A moment bootstrap for the spinless model with two repulsions on the square lattice at n = 1/2

Spinless fermions move on an infinite two-dimensional lattice. The bond vectors, in the lattice basis, are of two types:
  α: (1,0), (0,1), with t = 1, V = 3
  β (farther pairs): (1,1), (1,−1), with t = 0, V = 1.5
Each site has eight bonds.

  H = Σ_bonds [−t T_ij + V q_i q_j],

with T_ij = c†_i c_j + h.c. and q_i = n_i − ½. There are n = 1/2 fermions per site, and e is the ground-state energy per site. Which families of operators raise the lower bound on e most?

Bounds on e are rounded outwards (lower ones down, upper ones up), and a tiny safety margin can shift even round values. Gaps and percentages come from the rounded bounds.

For any operators O_a, the matrix ⟨O_a† O_b⟩ is positive semidefinite. The expectation values (moments) of a ground state averaged over the symmetries of H, particle–hole included, obey this. So the least energy of all symmetric moments that do, and that have the given density, is a lower bound, which a sum of squares certifies. Sites are named by position, so 10 is the site at (1,0). The equation of motion
  [c(11), H] = −[c(01) + c(10) + c(12) + c(21)] + 1.5 [q(00) + q(02) + q(20) + q(22)] c(11) + 3 [q(01) + q(10) + q(12) + q(21)] c(11)
suggests which O to try.

Positive density matrices on single bonds, kept throughout, give e ≥ −4.2501. At that optimum the amplitudes g = ⟨c†_i c_j⟩ around a site have Σg² = 4 × 0.500² + 4 × 0.000² ≈ 1.000, above Pauli's limit ⟨n⟩(1 − ⟨n⟩) = 0.500 × 0.500 ≈ 0.250. Operators are taken from windows: those of radius 0 to 2, counted in bonds, around the sites 00 01 02 10 11 12 hold 6, 20 and 42 sites. Taking as O every c_i and c†_i in the largest window gives −3.0797. With windows of radius 0, 1 and 2 this bound is −3.2501, −3.1036 and −3.0797.

Upper bounds come from trial states. Uncorrelated sites, filled at random, have energy 0. A Hartree–Fock state in a doubled cell (densities that differ by up to 0.68 on equivalent sites) gives e ≤ −1.1898. Separate strips holding 17/20 of the bonds, in matrix-product states of bond dimension 50, give e ≤ −1.1672. A gap is the distance from a lower bound to −1.1898, relative to the energy 1.1898 gained over the uncorrelated sites.

Each round now tries every remaining family and keeps the best. One-site operators fill the window of radius 2, and the others that of radius 1, which has 55 bonds. Here a pair i, j is a bond; a triple i, j, k is any three connected sites; l is two bonds from i. Adjoints are included. The 7-site ρ is the density matrix of the sites 01 02 10 11 12 20 21. A ground state also has ⟨[H, O]⟩ = 0, which is tried for number-conserving O of low degree whose equation needs no new moments. Trials above a size limit were skipped. Each entry is the rise of the rounded lower bound, in percent of the distance 1.8899 from −3.0797 to the upper bound, and 0 stands for anything under 0.05.
family | new moments at first | round 1 | round 2 | round 3
{n_i, c†_i c_j} | 137 | 92.3 | kept | kept
c_i c_j | 46 | 43.9 | 0.1 | 0
q_i c_j | 170 | 92.3 | 1.7 | kept
q_i q_j | 70 | 79.4 | 0 | 0
c_i c_j c_k | 539 | 79.4 | 0.2 | 0
c†_i c_l | 157 | 0 | not tried | not tried
c_i c_l | 90 | 0 | 0 | 0
7-site ρ | 234 | 90.5 | 0.6 | 0.5
⟨[H, O]⟩ = 0 | 0 | no equations | no equations | 0
Most of what q_i c_j offered in round 1 is also supplied by {n_i, c†_i c_j}. Most of what 7-site ρ offered in round 1 is also supplied by {n_i, c†_i c_j}.

In the ladder each row adds to those above it. The last columns are some uncertified means at one optimum. Sums and limits use their unrounded values.
added | moments | largest matrix | seconds for this solve alone | lower bound | gap | T_ij on α | q_i q_j on α | q_i q_j on β | Σg² | Pauli's limit
bonds only | 3 | 2 | <0.1 | −4.2501 | 257% | 1.000 | −0.250 | −0.250 | 1.000 | 0.250
c_i | 14 | 42 | <0.1 | −3.0797 | 159% | 0.415 | −0.250 | −0.250 | 0.172 | 0.250
{n_i, c†_i c_j} | 151 | 153 | 0.6 | −1.3346 | 12% | 0.395 | −0.119 | 0.056 | 0.156 | 0.250
q_i c_j | 311 | 153 | 1 | −1.3021 | 9.4% | 0.369 | −0.103 | 0.017 | 0.136 | 0.250
7-site ρ | 502 | 153 | 1 | −1.2920 | 8.6% | 0.370 | −0.106 | 0.028 | 0.137 | 0.250
all the others at once | 1492 | 344 | 15 | −1.2817 | 7.7% | 0.368 | −0.107 | 0.031 | 0.136 | 0.250

From the bound −1.2920 after round 3, leaving out c_i costs 0.0316; q_i c_j costs 0.0316; {n_i, c†_i c_j} costs 0.0136; 7-site ρ costs 0.0101.

The gap 0.0919 of the best bound splits among the terms of H by the difference of their uncertified means:
term | coefficient per site | mean in the bound | in the best trial state | part of the gap
T_ij on α bonds | −2 | 0.3681 | 0.3340 | 0.068
q_i q_j on α bonds | 6 | −0.1066 | −0.1428 | −0.217
q_i q_j on β bonds | 3 | 0.0314 | 0.1118 | 0.241

Result: −1.2817 ≤ e ≤ −1.1898, a gap of 7.7%.